Frustrating spins 5/2 on a 6-site fragment of the face-centred cubic lattice

All 6 sites have spin s = 5/2. H = Σ J Sᵢ·Sⱼ over 10 bonds:
J = 1 on 1–2, 1–3, 1–4, 2–5, 4–5, 5–6
J = x on 1–5, 2–4, 2–6, 3–4
As x rises from 0, bound the first point x* at which the ground state's total spin changes.

Bounds are rounded outwards (lower ones down, upper ones up), and the intercepts and slopes of the states' lines are rounded up. Percentages come from the printed bounds.

Write H = A + xB. For x ≤ 0, Lieb–Mattis applies to the sublattices {1,5} and {2,3,4,6}, of spins 2×5/2 = 5 and 4×5/2 = 10, so S = 5. Let E be the lowest energy with S = 5, and F that of the other 15 sectors. Certified diagonalization (0.9 s) gives, at x = 0:
S | multiplets | energy ≥ | slope ⟨B⟩ ≤
1 | 315 | −34.422 | 12.856
2 | 475 | −36.517 | 15.613
3 | 575 | −38.493 | 18.445
4 | 609 | −40.373 | 21.348
5 | 581 | −42.168 | 24.310
6 | 505 | −37.793 | 24.274
7 | 405 | −32.675 | 24.211
8 | 300 | −26.799 | 24.144
The 8 sectors left out have energy ≥ −32.165.

Split B into solvable pieces, with S(…) summing spins:
  0.5 S₂·S(4,6) ≥ −0.5×(5/2)×(5 + 1) = −7.5; likewise S₄·S(2,3)
  S₁·S₅ ≥ −(5/2)×(5/2 + 1) = −8.75
  0.5 S₂·S₆ ≥ −0.5×(5/2)×(5/2 + 1) = −4.375; likewise S₃·S₄
Pairs in several pieces get their full J: 2×0.5 = 1 on 2–4, 2–6 (and pairs equivalent by symmetry). So B ≥ −2×7.5 − 8.75 − 2×4.375 = −32.5. By Weyl, F ≥ −40.373 − 32.5x while E's state at x = 0 gives E ≤ −42.167 + 24.31x, so x* ≥ 1.794/56.81 ≥ 0.0315.

E and F are concave, so they lie above their chords and below their states' lines ⟨A⟩ + x⟨B⟩. The spin holds while one of E's lines is under F's chords, and has changed once one of F's lines is under E's chords. A coarse scan first finds the spin changed at x = 0.5, so start there.
x = 0.5: E ≥ −30.312 with line −41.479 + 22.335x, and F ≥ −32.088 (S = 1) with line −27.996 − 8.181x.
  −42.167 + 24.31x minus F's chord is −1.794 at 0 and 2.076 at 0.5, so x* ≥ 0.5×1.794/3.87 ≥ 0.23.
  −27.996 − 8.181x minus E's chord is 14.172 at 0 and −1.7745 at 0.5, so x* ≤ 0.5×14.172/15.9465 ≤ 0.45.
x = 0.3: E ≥ −34.949 with line −42.062 + 23.714x, and F ≥ −34.375 (S = 4) with line −39.804 + 18.099x.
  [0, 0.3] is safe: at worst, at 0.3, −34.947 < −34.375.
  −42.062 + 23.714x minus F's chord is −0.5728 at 0.3 and 1.883 at 0.5, so x* ≥ 0.3 + 0.2×0.5728/2.4558 ≥ 0.346.
  −39.804 + 18.099x minus E's chord is 0.5747 at 0.3 and −0.4425 at 0.5, so x* ≤ 0.3 + 0.2×0.5747/1.0172 ≤ 0.413.
x = 0.38: E ≥ −33.065 with line −41.944 + 23.37x, and F ≥ −32.983 (S = 4) with line −39.311 + 16.656x.
  [0.3, 0.38] is safe: at worst, at 0.38, −33.063 < −32.983.
  −41.944 + 23.37x minus F's chord is −0.0804 at 0.38 and 1.829 at 0.5, so x* ≥ 0.38 + 0.12×0.0804/1.9094 ≥ 0.3850.
  −39.311 + 16.656x minus E's chord is 0.08328 at 0.38 and −0.671 at 0.5, so x* ≤ 0.38 + 0.12×0.08328/0.75428 ≤ 0.3933.
x = 0.395: E ≥ −32.7142 with line −41.9119 + 23.2856x, and F ≥ −32.7353 (S = 4) with line −39.1938 + 16.3511x.
  −41.9119 + 23.2856x minus F's chord is −0.080372 at 0.38 and 0.021212 at 0.395, so x* ≥ 0.38 + 0.015×0.080372/0.101584 ≥ 0.3918.
  −39.1938 + 16.3511x minus E's chord is 0.084618 at 0.38 and −0.0209155 at 0.395, so x* ≤ 0.38 + 0.015×0.084618/0.1055335 ≤ 0.3921.

So 0.3918 ≤ x* ≤ 0.3921. The width is 0.077% of the lower end, and Weyl's bound reached 8.0% of that end. To first order in x, S = 4 would cross at (−40.373 + 42.168)/(24.31 − 21.348) ≈ 0.606. Classical spins start to cant near 0.382. Further diagonalization finds a ground state with S = 4 at x = 0.393; S = 1 at x = 0.5; S = 0 at x = 1, 1.5, 2, 3, 5 and 10.